Ground-space overlaps and the gap of a 5-state chain with a matrix-product ground state

On an infinite chain with the states |0⟩, |1⟩, |2⟩, |3⟩, |4⟩, Ω has amplitudes ⋯A(s₁)A(s₂)⋯, where
A(0) = [[0,0,2], [3,0,0], [0,1,0]]
A(1) = [[0,1,0], [0,0,3], [−1,0,0]]
A(2) = [[2,0,0], [0,3,0], [0,0,−1]]
A(3) = [[0,0,1], [−1,0,0], [0,−1,0]]
A(4) = [[0,2,0], [0,0,−1], [1,0,0]]
In H = Σhᵢ, each h projects 2 adjacent sites on the kernel of their density matrix in Ω. Bound the bulk gap Δ.

All bounds are rounded outwards (lower ones down, upper ones up). Percentages come from the printed bounds.

The entries of A(s₁)A(s₂) give the 2-site states that occur in Ω:
(1,1): −2|01⟩ + 2|04⟩ + 3|10⟩ − |13⟩ + 4|22⟩ − |31⟩ + |34⟩ + 6|40⟩ − 2|43⟩
(1,2): 2|00⟩ − 2|03⟩ + 3|12⟩ + 2|21⟩ + 4|24⟩ + |30⟩ − |33⟩ + 6|42⟩
(1,3): −2|02⟩ + 3|11⟩ − |14⟩ + 4|20⟩ + 2|23⟩ − |32⟩ + 6|41⟩ − 2|44⟩
(2,1): 6|02⟩ − 3|11⟩ + 3|14⟩ + 9|20⟩ − 3|23⟩ − 2|32⟩ + |41⟩ − |44⟩
(2,2): 3|01⟩ + 6|04⟩ + 3|10⟩ − 3|13⟩ + 9|22⟩ − |31⟩ − 2|34⟩ − |40⟩ + |43⟩
(2,3): 6|00⟩ + 3|03⟩ − 3|12⟩ + 9|21⟩ − 3|24⟩ − 2|30⟩ − |33⟩ + |42⟩
(3,1): 3|00⟩ − |03⟩ − 2|12⟩ + |21⟩ − |24⟩ − 3|30⟩ + |33⟩ + 2|42⟩
(3,2): 3|02⟩ − |11⟩ − 2|14⟩ − |20⟩ + |23⟩ − 3|32⟩ + |41⟩ + 2|44⟩
(3,3): 3|01⟩ − |04⟩ − 2|10⟩ − |13⟩ + |22⟩ − 3|31⟩ + |34⟩ + 2|40⟩ + |43⟩
They span 9 of 25 dimensions. Products of length 2 span all 3×3 matrices and 3 sites have exactly 9 zero-energy states. So on any longer stretch those differ only by their end indices, and Ω is the infinite chain's only one.

Lower bounds. Let εₘ be the least nonzero level of m consecutive terms with open ends. Terms more than 1 apart commute, so their products are ≥ 0, and ‖h‖ ≤ 1. Squaring the block and adding its translates, as Knabe did, then gives Δ ≥ (mεₘ − 1)/(m − 1), which no length below makes positive. A semidefinite program also finds a γ for which H² − γH splits into positive m-term pieces and positive distant products, so Δ ≥ γ.
m | largest matrix | εₘ ≥ | unknowns in the program | γ | seconds
2 | 42 | 0.1089 | 51 | fails (≈ −0.44) | 0.08
3 | 209 | 0.1281 | 2301 | 0.0895 | 7

The transfer map E(X) = ΣA(s)XA(s)ᵀ is [[4,5,5], [10,9,10], [2,2,1]] on X₁₁,X₂₂,X₃₃ and [[6,1,5], [4,−3,−4], [1,1,−2]] on X₁₂,X₂₃,X₃₁ (likewise transposed). From (x + 1)²(x − 16)(x³ − x² − 29x − 99)² = 0 its top eigenvalue is λ = 16, with left eigenvector L = diag(1, 1, 1) and right R = diag(5, 10, 2). The next in modulus is 7.08, so the correlation length is 1.23.

Inner products of n-site ground states are entries of Eⁿ, here block by block:
E²: [[76,75,75], [150,151,150], [30,30,31]]; [[45,8,16], [8,9,40], [8,−4,5]]
E³: [[1204,1205,1205], [2410,2409,2410], [482,482,481]]; [[318,37,161], [124,21,−76], [37,25,46]]
They fix δ = ‖G_XY G_YZ − G_XYZ‖, where G projects on the zero-energy states of adjacent stretches X, Y, Z. Following Fannes, Nachtergaele and Werner, cover the chain by blocks XY of m terms, s = |X| = |Z| sites apart. Each is at least εₘ(1 − G), and those projectors add up to an operator with gap at least 1 − 2δ. Averaging over the s placements gives Δ ≥ (s/m)εₘ(1 − 2δ):
2+1+2 sites: δ ≤ 0.764, no bound
2+2+2 sites: δ ≤ 0.29, Δ ≥ (2/3)·0.1281·0.42 ≥ 0.0358
Nachtergaele's martingale method instead sorts an excitation by the leftmost site Z at which it leaves the ground space. If YZ has n sites and m terms, X is infinite and δ√n < 1, then Δ ≥ εₘ(1 − δ√n)²/m:
∞+2+1 sites: δ ≤ 0.296, δ√3 ≤ 0.513, Δ ≥ 0.1089·0.487²/2 ≥ 0.0129
∞+3+1 sites: δ ≤ 0.113, δ√4 ≤ 0.226, Δ ≥ 0.1281·0.774²/3 ≥ 0.0255

One site has density matrix [[63,0,0,−21,0], [0,33,0,0,9], [0,0,112,0,0], [−21,0,0,17,0], [0,9,0,0,47]]/272. A single mode Σₓe^(ikx)(Oₓ − ⟨O⟩)Ω is orthogonal to Ω, so Δ is at most its energy f/S, where f and S are the Fourier sums over all x of ⟨O₀†HOₓ⟩ and of the connected Cₓ = ⟨O₀†Oₓ⟩. Cₓ and S come from unrounded values. The 9 best distinct bounds from the |s⟩⟨t| (all of these have ⟨O⟩ = 0), with k the best multiple of π/2 or π/3 for each O:
O | C₀, C₁, C₂ | f | k | S | Δ ≤
|0⟩⟨2| | 7/17, 7/136, 121/4352 | 0.3575 + 0.003341 cos k | 0 | 0.6139 | 0.588
|0⟩⟨4| | 47/272, −1/1088, −0.00554 | 0.1726 − 0.002249 cos k | 2π/3 | 0.1864 | 0.932
|1⟩⟨2| | 7/17, −1/1088, 0.0272 | 0.44067 + 0.035323 cos k | π | 14215/30124 | 0.859
|2⟩⟨0| | 63/272, 7/136, 121/4352 | 0.2242 + 0.007971 cos k | 0 | 0.4338 | 0.536
|2⟩⟨1| | 33/272, −1/1088, 0.0272 | 0.10461 + 0.000011416 cos k | 0 | 0.18446 | 0.568
|2⟩⟨3| | 1/16, −1/1088, 0.00411 | 0.0636 − 0.00161 cos k | 0 | 0.0743 | 0.835
|2⟩⟨4| | 47/272, 7/136, 1/68 | 0.138 + 0.0453 cos k | 0 | 0.332 | 0.553
|4⟩⟨2| | 7/17, 7/136, 1/68 | 0.4785 + 0.001693 cos k | 0 | 0.5709 | 0.842
|4⟩⟨3| | 1/16, −7/1088, 81/17408 | 0.0745 − 0.00153 cos k | π | 0.0877 | 0.867
Optimizing a plane wave of one tensor that replaces the A's on 1, 2, 3 sites (36, 180, 900 parameters, 6 s) gives Δ ≤ 0.130, 0.116, 0.115 at k = 0.

So 0.0895 ≤ Δ ≤ 0.115, a width of 22% of the upper bound. Overlapping blocks reach 31% of the upper bound, and the martingale method 22%.